The transverse-field Ising model on a polyhedron of 6 triangles and 6 quadrilaterals, at Γ = 0.5

With Pauli matrices on 11 sites, H = C − Γ Σ Xᵢ and C = Σ J ZᵢZⱼ over 21 bonds:
J = 1 on the path 1–2–…–11, 1–3, 1–4, 2–4, 2–7, 3–6, 5–7, 5–11, 6–9, 8–10, 8–11, 9–11
Bound the lowest energy E₀.

Bounds are rounded outwards (lower ones down, upper ones up), and the values g(b) are rounded down before they are summed. Errors come from the printed bounds.

C is least, −11, in 6 configurations, such as {2,3,5,8,9} down, which frustrates 1–4, 2–3, 6–7, 8–9, 10–11. So −11 − 11×0.5 = −16.5 ≤ E₀ ≤ −11. Give each site half of its bonds' energy, of size at most ½Σ|J|. Xᵢ anticommutes with that, so E₀ ≥ −2×√(0.5² + 1.5²) − 9×√(0.5² + 2²) ≥ −21.717. That ignores frustration. Sharing out only 0.15C, and bounding the rest by C's minimum, E₀ ≥ −0.85×11 − 2×√(0.5² + 0.225²) − 9×√(0.5² + 0.3²) ≥ −15.695.

No off-diagonal element is positive, so E₀ ≥ min Hψ/ψ over configurations, for any ψ > 0 (Barta). Take ψ = r^(C/2) with r = 0.622. If flipping site i raises C by 2bᵢ, then Hψ/ψ = Σ g(bᵢ) with g(b) = −b/2 − 0.5×0.622ᵇ, which is at least −2.075 at b = 4, −1.621 at 3, −1.194 at 2, −0.811 at 1, −0.5 at 0, −0.304 at −1, −0.293 at −2, −0.578 at −3, −1.341 at −4. The worst configuration at each value of C:
C | configurations | down spins of the worst | Hψ/ψ
−11 | 6 | {2,3,5,8,9} | g(4) + 8g(2) + 2g(1) ≥ −13.249
−9 | 36 | {1,2,5,6,8} | 2g(4) + 5g(2) + g(1) + 2g(0) + g(−1) ≥ −12.235
−7 | 114 | {2,3,5,8} | 2g(4) + 4g(2) + g(1) + 2g(0) + g(−1) + g(−2) ≥ −11.334
−5 | 228 | {1,2,5,8} | 2g(4) + 3g(2) + g(1) + 2g(0) + g(−1) + 2g(−2) ≥ −10.433
−3 | 338 | {2,5,8} | 3g(4) + g(2) + 2g(0) + 2g(−1) + 3g(−2) ≥ −9.906
−1 | 384 | {1,2,5,6} | 6g(2) + g(1) + 2g(−2) + g(−3) + g(−4) ≥ −10.48
1 | 324 | {2,3,5} | g(4) + 3g(2) + g(1) + 2g(0) + g(−2) + g(−3) + 2g(−4) ≥ −11.021
3 | 248 | {1,2,5} | g(4) + 2g(2) + g(1) + 2g(0) + 2g(−2) + g(−3) + 2g(−4) ≥ −10.12
5 | 180 | {2,5} | 2g(4) + 2g(0) + g(−1) + 3g(−2) + g(−3) + 2g(−4) ≥ −9.593
7 | 84 | {1,5} | g(4) + g(3) + g(0) + 5g(−2) + g(−3) + 2g(−4) ≥ −8.921
9 | 42 | {2,3} | 2g(2) + g(1) + g(0) + 2g(−2) + g(−3) + 4g(−4) ≥ −10.227
11 | 36 | {1,2} | g(2) + g(1) + 2g(0) + g(−2) + g(−3) + 5g(−4) ≥ −10.581
13 | 18 | {2} | g(4) + g(−1) + 3g(−2) + g(−3) + 5g(−4) ≥ −10.541
15 | 8 | {1} | g(3) + 3g(−2) + g(−3) + 6g(−4) ≥ −11.124
21 | 2 | {} | 2g(−3) + 9g(−4) ≥ −13.225
So Barta's bound is E₀ ≥ −13.249.

The eigenvector certifies −11.87147 ≤ E₀ ≤ −11.87146. It has mean X ≈ 0.35, and weight ≈ 0.68 on the 6 minima of C. Optimized Barta and Rayleigh bounds, with sizes counted after symmetry, and errors from that upper end relative to the 0.87146 that it gains below −11:
  log ψ ∝ C (1 parameter): −13.244 (157%) and −11.563 (35%)
  a weight per bond (4 parameters): −12.798 (106%) and −11.657 (25%)
  + ZᵢZⱼ at distance 2 (7 parameters): −12.363 (56%) and −11.815 (6.5%)
  + all ZᵢZⱼ (10 parameters): −12.187 (36%) and −11.841 (3.5%)
  + any function of each bᵢ (15 parameters, 0.1 s): −11.983 (13%) and −11.853 (2.1%)
Minimizing ⟨H⟩ subject only to ⟨O†O⟩ ≥ 0 needs no enumeration. It gives −12.578 (81%; 33 moments) with O spanned by 1 and single Paulis, −12.259 (44%; 75 moments) with bond ZZ too and −11.903 (3.6%; 462 moments, 0.8 s) with all bond strings.

The two simple lower bounds at other fields, each retuned, with wC shared out among the sites and the rest bounded by C's minimum:
Γ | w | anticommutation ≥ | r | Barta ≥ | E₀ ≤
0.25 | 0.1 | −13.37 | 0.526 | −11.84 | −11.19
1 | 0.3 | −20.39 | 0.725 | −16.94 | −14.94
3 | 0.95 | −39.16 | 0.8672 | −35.95 | −34.50
10 | 1 | −112.01 | 0.9534 | −111.05 | −110.49